Band bottom of a hexagonal array of quantum dots with space group P3̄m1

A particle in the infinite continuum has H = −∇²/(4π²) + V. The cell is spanned by two unit vectors 120° apart and a perpendicular one of length 1. With centres in fractional coordinates, V = −6 in balls of radius 0.18 centred at (1/3, 2/3, 0.15) and (2/3, 1/3, 0.85); and V = 0 elsewhere. Bound its least energy E₀.

Bounds are rounded outwards (lower ones down, upper ones up), and each term in a sum's upper bound is rounded up. Percentage widths come from the printed numbers.

The balls fill f = 2×(4π/3)×0.18³/(√3/2) ≈ 0.056416 of the cell. So ⟨V⟩ ≈ −0.3385, its variance is σ² ≈ 1.916, and −6 ≤ E₀ ≤ −0.33. Wave vectors are listed in the reciprocal basis, so exp(2πi G·r) is periodic for integers G = (h, j, l), and |G|² = (4/3)[h² + hj + j² + 0.75l²]. The ground state is periodic, and every wave but the constant has kinetic energy t = |G|² ≥ 1. Temple's bound fails, since 1 − 6 doesn't exceed ⟨V⟩. Capping all those t at 1 lowers H to 1 + V minus the projector on the constant. So E is a lower bound if 1 + V − E is positive, with harmonic mean at least 1. At E = −5.07 that mean is 1/(0.056416/0.07 + 0.943584/6.07) ≈ 1.040.

The Fourier coefficients are V(G) = V f F S, where F = 3(sin x − x cos x)/x³ at x = 2π|G| × radius, and S is the mean of exp(−2πi G·r) over the centres. Let w sum |V(G)|² over a set of equivalent G, so that by Parseval the w total σ². Off the constant, H ≥ t − 6, so by the Schur complement any E below −5 with Σ w/(t − 6 − E) ≤ ⟨V⟩ − E is a lower bound. Try E = −5.02, with F and w calculated from unrounded values:

G | count | t | x | F | S | w | w/(t − 0.98) ≤
(0, 0, 1) | 2 | 1 | 1.13 | 0.878 | 0.588 | 0.06101 | 3.051
(1, 0, 0) | 6 | 4/3 | 1.31 | 0.840 | −0.5 | 0.12113 | 0.343
(1, 0, 1) | 6 | 7/3 | 1.73 | 0.732 | −0.995 | 0.36401 | 0.269
(0, 1, 1) | 6 | 7/3 | 1.73 | 0.732 | 0.407 | 0.06088 | 0.045
(1, 1, 0) | 6 | 4 | 2.26 | 0.573 | 1 | 0.22611 | 0.075
(0, 0, 2) | 2 | 4 | 2.26 | 0.573 | −0.309 | 0.007197 | 0.003
(1, 1, 1) | 12 | 5 | 2.53 | 0.490 | 0.588 | 0.11426 | 0.029
(2, 0, 0) | 6 | 16/3 | 2.61 | 0.465 | −0.5 | 0.03709 | 0.009
(1, 0, 2) | 6 | 16/3 | 2.61 | 0.465 | −0.669 | 0.06643 | 0.016
(0, 1, 2) | 6 | 16/3 | 2.61 | 0.465 | 0.978 | 0.14196 | 0.033

The remaining 0.716, or 37% of σ², has t ≥ 19/3 and adds at most 0.134. The total, 4.007, is under ⟨V⟩ − E ≥ 4.681, so E₀ ≥ −5.02, which beats −5.07.

In real space, cut out a ball of radius 0.325 around each dot, with a free (Neumann) wall, which can only lower the energy. These don't overlap, and H ≥ 0 between them. At E = −2.4 the radial solution sin(qr)/r has q ≈ 11.92, no node, and u′/u ≈ −13.28 at r = 0.18. The outer solution, with decay rate 9.734 and no slope at the wall, has the lower value −13.29 there. Joined, they make a positive u with Hu ≥ Eu, so E₀ ≥ −2.4, which is better than −5.02.

Now keep all waves below t = Λ, and write [g] for a function's matrix in them. Schur's bound subtracts ([V²] − [V]²)/(Λ − 6 − E) from [V]. Capping the kinetic energy at Λ replaces [V] by [1/(Λ + V − E)]⁻¹ − Λ + E, since a positive g is at least [1/g]⁻¹. Either way, E is a lower bound if t plus that matrix has no eigenvalue below E.

waves | Λ | Ritz (upper) | Schur | capped | width/(⟨V⟩ − E₀) | time
1 | 1 | −0.33 | −5.39 | −5.07 | 255% | 6 ms
21 | 4 | −0.94 | −4.37 | −3.18 | 121% | 7 ms
59 | 19/3 | −1.69 | −3.48 | −2.64 | 51% | 12 ms
145 | 12 | −2.09 | −2.48 | −2.35 | 14% | 25 ms
405 | 25 | −2.172 | −2.261 | −2.250 | 4.2% | 0.2 s
1057 | 44 | −2.195 | −2.225 | −2.223 | 1.5% | 2.7 s

So −2.223 ≤ E₀ ≤ −2.195. The table's percentages take ⟨V⟩ − E₀ as 1.8565. From 145 waves on, the width falls about as Λ^−1.7. The Ritz state has kinetic energy 2.2, and 74% of its weight in the balls, which fill 5.6%.

Second-order perturbation theory has Σw/t ≈ 0.0610 + 0.0908 + 0.1560 + 0.0261 + 0.0565 + 0.0018 + 0.0229 + 0.0070 + 0.0125 + 0.0266, plus at most 0.114. Its energy, in [−0.92, −0.79], is provably too high.

At other strengths:

V scaled by | ⟨V⟩ | capped, one wave | E₀ from 405 waves
−1 | 0.34 | 0.04 | [0.132, 0.137]
0.25 | −0.08 | −0.64 | [−0.133, −0.131]
1 | −0.34 | −5.07 | [−2.250, −2.172]
4 | −1.35 | −23.06 | [−18.81, −18.37]